Counting the bound states of the well 1/(1 + r)⁴

In the continuum in three dimensions, H = −∇² + V(r) (ħ = 1, mass ½), with V(r) = −1500/(1 + r)⁴. For E = 0, −90 and −300, limit the number N(ℓ) of levels below E with angular momentum ℓ, and the total Σ(2ℓ + 1)N(ℓ).

Limits and their constants are rounded outwards to the digits shown (lower ones down, upper ones up), before being turned into whole counts; bounds on q may have an extra margin. The tables' limits and the percentages come from the printed numbers.

In t = ln r, N(ℓ) counts the levels of −d²/dt² − q below −λ², where λ = ℓ + ½ and q = r²(E − V). At E = 0, q = 1500r²/(1 + r)⁴, which peaks at r ≈ 1.0. As q ≤ 93.76 ≤ 10.5², only ℓ ≤ 9 can count (Hardy). Each nodal interval needs its own share of ∫q₊^p dt, where q₊ = max(q, 0) (Bargmann for p = 1, otherwise Glaser–Martin–Grosse–Thirring):
∫q₊ dt = 250, times 1/2, gives N ≤ 125.0/λ
∫q₊² dt = 112500/7 ≈ 16071, times 3/16, gives N ≤ 3014/λ³
∫q₊⁴ dt = 14062500000/143 ≈ 9.8339×10⁷, times 945/8192, gives N ≤ 11350000/λ⁷
∫√q₊ dt = 10√15 ≈ 38.730, times 2/π, gives N ≤ 24.66, as V is monotonic (Calogero–Cohn)
Solvable wells in t, with y ∝ r^b, give both limits. Pöschl and Teller's c + Ay/(1 + y)² has ⌈(√(A + b²/4) − 2√(λ² − c))/b − ½⌉ levels. A negative count means none. Interval arithmetic proves:
(a) Aimed at ℓ = 6, y = r^(5/4) allows q ≥ −18.22 + 440y/(1 + y)², so N ≥ ⌈16.288 − 8√(λ² + 18.22)/5⌉.
(b) Aimed at ℓ = 0, y = r^(3/2) allows q ≥ −1.26 + 380y/(1 + y)², so N ≥ ⌈12.505 − 4√(λ² + 1.26)/3⌉.
(c) Aimed at ℓ = 0, y = r^(3/2) allows q ≤ 392y/(1 + y)², so N ≤ ⌈12.709 − 4λ/3⌉.
The table has the three integral limits that depend on λ, which are to be rounded down, and the lettered ones, which are to be rounded up. Then come the range that all the limits prove, Calogero and Cohn's included, and the true N from a validated node count.
ℓ | p=1 | p=2 | p=4 | (a) | (b) | (c) | proved | N
0 | 250 | 24200 | 1460000000 | 9.41 | 10.86 | 12.05 | 11–13 | 12
1 | 83.4 | 894 | 665000 | 9.04 | 10.007 | 10.71 | 11 | 11
2 | 50.0 | 193 | 18600 | 8.37 | 8.85 | 9.38 | 9–10 | 10
3 | 35.8 | 70.3 | 1770 | 7.45 | 7.60 | 8.05 | 8–9 | 8
4 | 27.8 | 33.1 | 304 | 6.36 | 6.32 | 6.71 | 7 | 7
5 | 22.8 | 18.2 | 74.6 | 5.14 | 5.02 | 5.38 | 6 | 6
6 | 19.3 | 10.98 | 23.2 | 3.84 | 3.71 | 4.05 | 4–5 | 4
7 | 16.7 | 7.15 | 8.51 | 2.48 | 2.39 | 2.71 | 3 | 3
8 | 14.8 | 4.91 | 3.55 | 1.06 | 1.07 | 1.38 | 2 | 2
9 | 13.2 | 3.52 | 1.63 | −0.38 | −0.25 | 0.05 | 0–1 | 0
The total, 411, is bracketed by 11 + 33 + 45 + 56 + 63 + 66 + 52 + 45 + 34 = 405 and 13 + 33 + 50 + 63 + 63 + 66 + 65 + 45 + 34 + 19 = 451. For ℓ ≤ 9, Bargmann alone allows 2451, and all the integrals 1103. Numerically, as λ rises from ½, N drops at λ ≈ 0.802, 1.686, 2.531, 3.347, 4.142, 4.919, 5.681, 6.430, 7.169, 7.899, 8.620 and 9.334. These have Σλ ≈ 62.560 and Σλ³ ≈ 3013.3, which are 50% and 99.98% of their Lieb–Thirring limits, 125.0 and 3014.

At E = −90, q = 30r²(50/(1 + r)⁴ − 3), which peaks at r ≈ 0.52 and vanishes at 1.02. As q ≤ 51.65 ≤ 7.5², only ℓ ≤ 6 can count. The integrals are about 80.038, 2911.1, 5503600 and 16.153, so N ≤ 40.02/λ, 545.9/λ³, 634900/λ⁷ and 10.29.
Morse's c + A(2y − y²) has ⌈(√A − √(λ² − c))/|b| − ½⌉ levels.
(a) Aimed at ℓ = 4, y = r/0.52 allows q ≥ −17.64 + 69(2y − y²), so N ≥ ⌈7.806 − √(λ² + 17.64)⌉.
(b) Aimed at ℓ = 0, y = (r/0.55)^(5/4) allows q ≥ −2.69 + 53(2y − y²), so N ≥ ⌈5.324 − 4√(λ² + 2.69)/5⌉.
(c) Aimed at ℓ = 4, y = (r/0.46)^(5/2) allows q ≤ 6.73 + 196y/(1 + y)², so N ≤ ⌈5.123 − 4√(λ² − 6.73)/5⌉ for λ² > 6.73.
(d) Aimed at ℓ = 0, y = (r/0.44)² allows q ≤ 0.14 + 220y/(1 + y)², so N ≤ ⌈6.934 − √(λ² − 0.14)⌉.
ℓ | p=1 | p=2 | p=4 | (a) | (b) | (c) | (d) | proved | N
0 | 80.1 | 4370 | 81300000 | 3.57 | 3.95 | none | 6.61 | 4–7 | 5
1 | 26.7 | 162 | 37200 | 3.34 | 3.54 | none | 5.49 | 4–6 | 4
2 | 16.1 | 34.94 | 1050 | 2.91 | 2.93 | none | 4.47 | 3–5 | 4
3 | 11.5 | 12.8 | 98.7 | 2.33 | 2.23 | 3.25 | 3.46 | 3–4 | 3
4 | 8.90 | 5.991 | 16.991 | 1.65 | 1.49 | 2.19 | 2.45 | 2–3 | 2
5 | 7.28 | 3.29 | 4.18 | 0.88 | 0.73 | 1.25 | 1.45 | 1–2 | 1
6 | 6.16 | 1.99 | 1.30 | 0.06 | −0.04 | 0.36 | 0.45 | 1 | 1
The total, 100, is bracketed by 4 + 12 + 15 + 21 + 18 + 11 + 13 = 94 and 7 + 18 + 25 + 28 + 27 + 22 + 13 = 140.

At E = −300, q = 300r²(5/(1 + r)⁴ − 1), which peaks at r ≈ 0.29 and vanishes at 0.495. As q ≤ 20.33 ≤ 5.5², only ℓ ≤ 4 can count. The integrals are about 27.319, 383.89, 111098 and 9.0184, so N ≤ 13.66/λ, 71.98/λ³, 12816/λ⁷ and 5.75.
(a) Aimed at ℓ = 3, y = (r/0.29)^(5/4) allows q ≥ −4.7 + 25(2y − y²), so N ≥ ⌈3.500 − 4√(λ² + 4.7)/5⌉.
(b) Aimed at ℓ = 0, y = (r/0.3)^(3/2) allows q ≥ −0.34 + 20(2y − y²), so N ≥ ⌈2.481 − 2√(λ² + 0.34)/3⌉.
(c) Aimed at ℓ = 3, y = (r/0.27)³ allows q ≤ 4.91 + 64y/(1 + y)², so N ≤ ⌈2.214 − 2√(λ² − 4.91)/3⌉ for λ² > 4.91.
(d) Aimed at ℓ = 0, y = (r/0.21)^(5/2) allows q ≤ 0.13 + 112y/(1 + y)², so N ≤ ⌈3.763 − 4√(λ² − 0.13)/5⌉.
ℓ | p=1 | p=2 | p=4 | (a) | (b) | (c) | (d) | proved | N
0 | 27.4 | 576 | 1650000 | 1.72 | 1.96 | none | 3.49 | 2–4 | 3
1 | 9.11 | 21.4 | 751 | 1.39 | 1.40 | none | 2.60 | 2–3 | 2
2 | 5.47 | 4.61 | 20.998 | 0.85 | 0.76 | 1.45 | 1.79 | 1–2 | 1
3 | 3.91 | 1.68 | 1.992 | 0.20 | 0.11 | 0.41 | 0.98 | 1 | 1
4 | 3.04 | 0.79 | 0.35 | −0.50 | −0.55 | −0.39 | 0.18 | 0 | 0
The total, 21, is bracketed by 2 + 6 + 5 + 7 = 20 and 4 + 9 + 10 + 7 = 30.